Zero-point energy of ²⁴Mg³¹P⁻ from local energies

The ³Π state of ²⁴Mg³¹P⁻, not rotating and with electron spin ignored, is modelled in cm⁻¹ on the whole line by

H = −3.604 d²/dx² + V, V = 8450y² + 900y³ + 200y⁴, y = 1 − e⁻ˣ < 1.

Here x = 1.7(r − 2.421) for a bond length r in Å, and the reduced mass 13.518 u gives the kinetic coefficient K = 3.604. V was fitted to B3LYP/def2-TZVPPD energies from 2.14 to 2.94 Å (rms error 6 cm⁻¹ about its unrounded minimum) and made to keep a single well outside that range; the rounded numbers define H.

Enclose the lowest eigenvalue E₀, and test the spectroscopic formulas for ²⁴Mg³¹P⁻ against it. All claims are about this model, not about experiment.

Bounds, including any figure marked "at least", are rounded outwards (lower ones down, upper ones up). Slacks and percentages come from the printed numbers.

Expanding, V = 8450(x² − 0.8935x³ + 0.4472x⁴ + …). Perturbation theory then gives levels Y₀₀ + ωₑ(v + ½) − ωₑxₑ(v + ½)², with ωₑ = 2√(3.604·8450) = 349.0203432, ωₑxₑ = 2.9769184 and Dunham's constant Y₀₀ = −0.0249375.

A Morse curve D(y − η)² has levels (2v + 1)√(KD)(1 − η) − K(v + ½)². With D = 7450 and η = −0.0019, V minus that curve is about −0.02689 − 28.31y + 1000y² + 900y³ + 200y⁴, which is at least −0.225 (lowest at y = 0.014). So

E₀ ≥ √(3.604·7450)·1.0019 − 3.604/4 − 0.225 ≥ 163.04.

For A = d/dx + W(y), H = K A†A + U with U = V − KW² + K(1 − y)dW/dy, so E₀ ≥ min U. A linear W repeats the Morse comparison. A term wy² in W would cancel the 900y³ at w ≈ 2.58, and keeps U bounded below for |w| < √(200/3.604) = 7.45. Take

W = −0.44674 + 48.402y + 2.576y²,
U ≈ 173.7215 − 0.01363y − 3.557y² + 1.281y³ + 176.1y⁴.

U has minima 173.7036 at y = −0.102 and 173.7035 at y = 0.099, so E₀ ≥ 173.703. That removes 99.6% of the Morse bound's slack. It is still 0.038 under the best upper bound below, 173.7409715. In an uncertified grid solution the discarded K⟨A†A⟩ accounts for 2.4×10⁻⁵ cm⁻¹, and the rest is the mean of U above the bound.

From above, take φ = exp(−47.98x − 48.4e⁻ˣ). Integrating by parts, 96.8⟨yⁿ⁺¹⟩ = (0.84 − n)⟨yⁿ⟩ + n⟨yⁿ⁻¹⟩, so ⟨y⟩ = 0.008678, ⟨y²⟩ = 0.01031624, ⟨y³⟩ = 5.567×10⁻⁵ and ⟨y⁴⟩ = 0.0003185. The kinetic energy is 3.604·47.98/2, and

E₀ ≤ ⟨H⟩ ≈ 86.45996 + 87.17219 + 0.05010 + 0.06370, at most 173.7460.

The local energy Hφ/φ ≈ 173.798 − 27.91y + 7.414y² + 900y³ + 200y⁴ has variance σ² = 5.2160. Also V ≥ 7470(y + 0.005)² − 2, which puts E₁ above 484.5. Temple's inequality, E₀ ≥ ⟨H⟩ − σ²/(E₁ − ⟨H⟩), then lowers ⟨H⟩ by 5.2160/(484.5 − 173.7460) ≈ 0.01678, to E₀ ≥ 173.7291.

Now multiply φ by a polynomial F(y). Any positive ψ gives Barta's bound E₀ ≥ min Hψ/ψ, which is the factorization with W = −ψ′/ψ; a linear program chooses F for it. Temple's bound uses the F of lowest energy (Ritz's). Each slack is the distance below 173.7409715, relative to the anharmonic shift |E₀ − ωₑ/2| = 0.769.

degree ≤ | Barta | slack | Temple | slack | Ritz (upper) | time
0 | −8297.66 | 1100000% | 173.7291 | 1.5% | 173.7460 | 200 ms
2 | −3048.40 | 419000% | 173.729 | 1.6% | 173.7459 | 400 ms
4 | −246.84 | 54700% | 173.740931 | 0.0053% | 173.7409796 | 500 ms
6 | 173.723 | 2.3% | 173.7409713 | 2.6×10⁻⁵% | 173.7409715 | 900 ms
8 | 173.74039 | 0.076% | 173.7409714 | 1.3×10⁻⁵% | 173.7409715 | 1.1 s

Barta's certificate for degree ≤ 6 is F = 1 + 0.02701y + 0.01222y² − 0.8525y³ − 0.789y⁴ − 0.414y⁵ + 1.02y⁶. Its local energy dips to 300 at y = −3.083, 173.7232 at y = −0.216, 173.7234 at y = −0.029 and 173.7233 at y = 0.141, while φ has an rms width of 0.10 in y. Sturm's theorem shows that neither F nor (H − 173.723)(Fφ)/φ has a root with y ≤ 1.

Barta's bound passes Temple's for φ alone at degree 8. For ²⁴Mg³¹P⁻ the best enclosure is 173.7409714 ≤ E₀ ≤ 173.7409715 cm⁻¹. Hence ωₑ/2 = 174.510 is too high by at least 0.76, ωₑ/2 − ωₑxₑ/4 = 173.7659 is too high by at least 0.024 and ωₑ/2 − ωₑxₑ/4 + Y₀₀ = 173.7410045 is too high by at least 3.3×10⁻⁵.

Gaps and ratios use the printed bounds unless stated. Intermediate decimals and uncertified values are each rounded from full precision. The final lower bound is the table's at degree 8, and the worked certificates are lower rungs.